Density-matrix bounds for SeCl as its bond stretches, (9e, 6o)

The bond length is set to r = 1.8, 2.14, 2.6, 3.1, 3.6, 4.3 and 5.4 Å. At each point H is the Coulomb Hamiltonian of 9 electrons in the 6 natural orbitals of a ²B₂ CASSCF/cc-pVDZ solution, with 21 inner orbitals (12 a₁, 1 a₂, 4 b₁, 4 b₂) kept full. This finite model is defined by its integrals in double precision, and its lower bounds say nothing about the continuum.

Orbitals at 2.14 Å (C2v labels; main atomic weights):
1 (b₁): π; Cl 3p 82%, Se 4p 18%
2 (b₁): π*; Se 4p 82%, Cl 3p 18%
3 (b₂): Cl 3pπ
4 (a₁): σ; Cl 3p 61%, Se 4p 36%
5 (b₂): Se 4pπ
6 (a₁): σ*; Se 4p 56%, Cl 3p 33%

E(r) is H's lowest doublet eigenvalue, in millihartree (mEh) from −2859.297 hartree. The correlation energy will mean its depth below Φ, the high-spin determinant of these orbitals with most weight in that state. How do the lower bounds hold up along this path, and what do they prove about its shape?

Energy bounds are rounded outwards (lower ones down, upper ones up). The gaps and percentages that follow come from the printed numbers, and are rounded up where marked ≤.

⟨H⟩ is linear in the one- and two-electron density matrices (the moments), so its minimum under conditions that every state obeys is a lower bound, here certified in interval arithmetic. The minimizing moments are called the optimum. With annihilators a, occupations n = a†a and their total N, ⟨B†B⟩ ≥ 0 for any linear combination B of monomials aa (D), a†a† (Q) or a†a (G). For aaa (T1) or a†aa (T2), the three-electron terms cancel in ⟨B†B + BB†⟩ ≥ 0. With S_z = S = 1/2, the sum rules are ⟨X(N↑ − 5)⟩ = ⟨X(N↓ − 4)⟩ = ⟨XS₊⟩ = 0 for X = 1 or a†a.

Full CI gives the trial state Ψ (²B₂), which is numerically exact, so the gaps below are the lower bounds' own slack.
r | natural occupations | weight of Φ | correlation energy | E ≤
1.8 Å | 2.00 2.00 1.99 1.98 1.01 0.02 | 0.99 | 14.5 | 58.822
2.14 Å | 2.00 2.00 1.99 1.96 1.01 0.05 | 0.97 | 22.7 | −22.531
2.6 Å | 2.00 2.00 1.99 1.85 1.01 0.16 | 0.91 | 41.2 | −2.358
3.1 Å | 2.00 2.00 1.99 1.55 1.00 0.46 | 0.73 | 80.3 | 25.486
3.6 Å | 2.00 1.99 1.99 1.26 1.00 0.75 | 0.53 | 127 | 34.313
4.3 Å | 2.00 1.99 1.99 1.09 1.00 0.93 | 0.42 | 171 | 36.278
5.4 Å | 2.00 2.00 2.00 1.01 1.00 0.99 | 0.38 | 202 | 36.427
At 3.6 Å, 4.3 Å and 5.4 Å, Φ is a poor reference. It may lie well above the Hartree–Fock determinant, which would make the relative gaps there look smaller.

Lower bounds, with each gap as a share of the correlation energy:
r | DQ | DQG | DQG+T1 | DQG+T1+T2
1.8 Å | 43.34 (107%) | 58.704 (0.81%) | 58.762 (0.41%) | 58.821 (≤ 0.0069%)
2.14 Å | −47.5 (110%) | −22.792 (1.1%) | −22.713 (0.80%) | −22.532 (≤ 0.0045%)
2.6 Å | −43.1 (99%) | −2.854 (1.2%) | −2.706 (0.84%) | −2.359 (≤ 0.0025%)
3.1 Å | −40.8 (83%) | 25.082 (0.50%) | 25.131 (0.44%) | 25.485 (≤ 0.0013%)
3.6 Å | −51.8 (68%) | 34.181 (0.10%) | 34.185 (0.10%) | 34.312 (≤ 0.00079%)
4.3 Å | −61.2 (57%) | 36.268 (0.0058%) | 36.268 (0.0058%) | 36.277 (≤ 0.00059%)
5.4 Å | −72.1 (54%) | 36.426 (≤ 0.00050%) | 36.426 (≤ 0.00050%) | 36.426 (≤ 0.00050%)
mean seconds | 0.06 | 0.1 | 0.2 | 1.0

Next is the DQG optimum, uncertified. An eigenvalue is the least value of a condition's mean square over B with coefficients of norm 1 (– if above −10⁻⁵). Points where its gap is at most 0.002 mEh are left out. At 4.3 Å another doublet is so close that the optimum may resemble a mixture of states.
r | DQG gap | largest difference from Ψ's occupations | T1 eigenvalue | T2 eigenvalue | gap closed by T1
1.8 Å | 0.118 | 0.0006 | −0.00033 | −0.00055 | 49%
2.14 Å | 0.261 | 0.0032 | −0.00079 | −0.0015 | 30%
2.6 Å | 0.496 | 0.056 | −0.0038 | −0.0079 | 30%
3.1 Å | 0.404 | 0.032 | −0.0045 | −0.010 | 12%
3.6 Å | 0.132 | 0.014 | −0.0017 | −0.0039 | 3.0%
4.3 Å | 0.010 | 0.0022 | −0.00009 | −0.0015 | 0%

At 2.14 Å, Ψ has the leading weights |222210⟩ 0.973, |222012⟩ 0.016, |221121⟩ 0.0079 (digits are occupations of that point's natural orbitals, in order). The DQG optimum violates T2, for example on orbitals 2 [π*], 4 [σ], 5 [Se 4pπ] and 6 [σ*]. Take B₁ = a†₆↑a₄↓a₂↓, B₂ = a†₂↑a₆↓a₄↓ and B₃ = a†₅↑a₅↓a₂↓, with {B₂†, B₃} = 0 (braces are anticommutators).
rounded mean of | Ψ | DQG
{B₁†, B₁} = n₂↓n₄↓(1−n₆↑) + (1−n₂↓)(1−n₄↓)n₆↑ = n₆↑ + n₂↓n₄↓ − n₂↓n₆↑ − n₄↓n₆↑ | 0.9728 | 0.9706
{B₂†, B₂} = (1−n₂↑)n₄↓n₆↓ + n₂↑(1−n₄↓)(1−n₆↓) | 0.0019 | 0.0014
{B₃†, B₃} = n₂↓(1−n₅↑)n₅↓ + (1−n₂↓)n₅↑(1−n₅↓) | 0.0018 | 0.0013
{B₁†, B₂} = [n₄↓ + (1−n₄↓)]a†₂↑a†₂↓a₆↓a₆↑ = a†₂↑a†₂↓a₆↓a₆↑ | −0.0305 | −0.0347
{B₁†, B₃} = −[n₂↓ + (1−n₂↓)]a†₄↓a†₅↑a₆↑a₅↓ = −a†₄↓a†₅↑a₆↑a₅↓ | −0.0285 | −0.0280
For B = B₁ + 13B₂ + 11B₃, the last column gives ⟨B†B + BB†⟩ = 0.9706 + 169×0.0014 + 121×0.0013 − 26×0.0347 − 22×0.0280 = −0.1537, against 0.0917 in Ψ. Alone, this 3×3 block gives E ≥ −22.751, closing 16% of the gap.

That optimum also violates T1, for example on orbitals 2 [π*], 3 [Cl 3pπ], 4 [σ] and 6 [σ*]. Take B₁ = a₄↓a₂↓a₂↑, B₂ = a₄↓a₃↓a₃↑ and B₃ = a₆↓a₆↑a₄↓.
rounded mean of | Ψ | DQG
{B₁†, B₁} = n₂↑n₂↓n₄↓ + (1−n₂↑)(1−n₂↓)(1−n₄↓) = 1 − n₂↑ − n₂↓ − n₄↓ + n₂↑n₂↓ + n₂↑n₄↓ + n₂↓n₄↓ | 0.9781 | 0.9761
{B₂†, B₂} = n₃↑n₃↓n₄↓ + (1−n₃↑)(1−n₃↓)(1−n₄↓) | 0.9742 | 0.9735
{B₃†, B₃} = n₄↓n₆↑n₆↓ + (1−n₄↓)(1−n₆↑)(1−n₆↓) | 0.0016 | 0.0012
{B₁†, B₂} = [n₄↓ + (1−n₄↓)]a†₂↑a†₂↓a₃↓a₃↑ = a†₂↑a†₂↓a₃↓a₃↑ | 0.0006 | 0.0006
{B₁†, B₃} = [n₄↓ + (1−n₄↓)]a†₂↑a†₂↓a₆↓a₆↑ = a†₂↑a†₂↓a₆↓a₆↑ | −0.0305 | −0.0347
{B₂†, B₃} = [n₄↓ + (1−n₄↓)]a†₃↑a†₃↓a₆↓a₆↑ = a†₃↑a†₃↓a₆↓a₆↑ | −0.0180 | −0.0176
For B = B₁ + B₂ + 35B₃, the last column gives ⟨B†B + BB†⟩ = 0.9761 + 0.9735 + 1225×0.0012 + 2×0.0006 − 70×0.0347 − 70×0.0176 = −0.2402, against 0.5185 in Ψ. Alone, this 3×3 block gives E ≥ −22.778, closing 5.4% of the gap.

At 2.6 Å, where the DQG gap is largest in mEh, Ψ has the leading weights |222210⟩ 0.912, |222012⟩ 0.064, |222111⟩ 0.012. The DQG optimum violates T2, for example on orbitals 4 [σ], 5 [Se 4pπ] and 6 [σ*]. Take B₁ = a†₅↑a₆↓a₅↓ and B₂ = a†₆↑a₆↓a₄↓.
rounded mean of | Ψ | DQG
{B₁†, B₁} = (1−n₅↑)n₅↓n₆↓ + n₅↑(1−n₅↓)(1−n₆↓) = n₅↑ − n₅↑n₅↓ − n₅↑n₆↓ + n₅↓n₆↓ | 0.9140 | 0.8645
{B₂†, B₂} = n₄↓(1−n₆↑)n₆↓ + (1−n₄↓)n₆↑(1−n₆↓) | 0.0084 | 0.0046
{B₁†, B₂} = −[n₆↓ + (1−n₆↓)]a†₅↓a†₆↑a₅↑a₄↓ = −a†₅↓a†₆↑a₅↑a₄↓ | −0.0866 | −0.0789
In the last column the cross term's size exceeds the Cauchy–Schwarz limit √(0.8645×0.0046) = 0.0631. For B = B₁ + 8B₂, ⟨B†B + BB†⟩ = 0.8645 + 64×0.0046 − 16×0.0789 = −0.1035, against 0.0660 in Ψ. Alone, this 2×2 block gives E ≥ −2.772, closing 17% of the gap.

That optimum also violates T1, for example on orbitals 2 [π*], 4 [σ] and 6 [σ*]. Take B₁ = a₄↓a₂↓a₂↑ and B₂ = a₆↓a₆↑a₄↓.
rounded mean of | Ψ | DQG
{B₁†, B₁} = n₂↑n₂↓n₄↓ + (1−n₂↑)(1−n₂↓)(1−n₄↓) = 1 − n₂↑ − n₂↓ − n₄↓ + n₂↑n₂↓ + n₂↑n₄↓ + n₂↓n₄↓ | 0.9191 | 0.8723
{B₂†, B₂} = n₄↓n₆↑n₆↓ + (1−n₄↓)(1−n₆↑)(1−n₆↓) | 0.0027 | 0.0016
{B₁†, B₂} = [n₄↓ + (1−n₄↓)]a†₂↑a†₂↓a₆↓a₆↑ = a†₂↑a†₂↓a₆↓a₆↑ | −0.0424 | −0.0544
In the last column the cross term's size exceeds the Cauchy–Schwarz limit √(0.8723×0.0016) = 0.0374. For B = B₁ + 11B₂, ⟨B†B + BB†⟩ = 0.8723 + 121×0.0016 − 22×0.0544 = −0.1309, against 0.3130 in Ψ. Alone, this 2×2 block gives E ≥ −2.813, closing 8.3% of the gap.

One point's lower bound and another's upper bound enclose E(5.4 Å) − E(2.14 Å), which the trial energies put at 58.958.
conditions | at least | at most | width over that
DQG | 36.426 − (−22.531) = 58.957 | 36.427 − (−22.792) = 59.219 | 0.44%
DQG+T1 | 36.426 − (−22.531) = 58.957 | 36.427 − (−22.713) = 59.14 | 0.31%
DQG+T1+T2 | 36.426 − (−22.531) = 58.957 | 36.427 − (−22.532) = 58.959 | 0.0034%
DQG proves that 2.14 Å is the lowest of these points in this orbital space, whereas DQ cannot rule out 2.6 Å, 3.1 Å, 3.6 Å, 4.3 Å or 5.4 Å.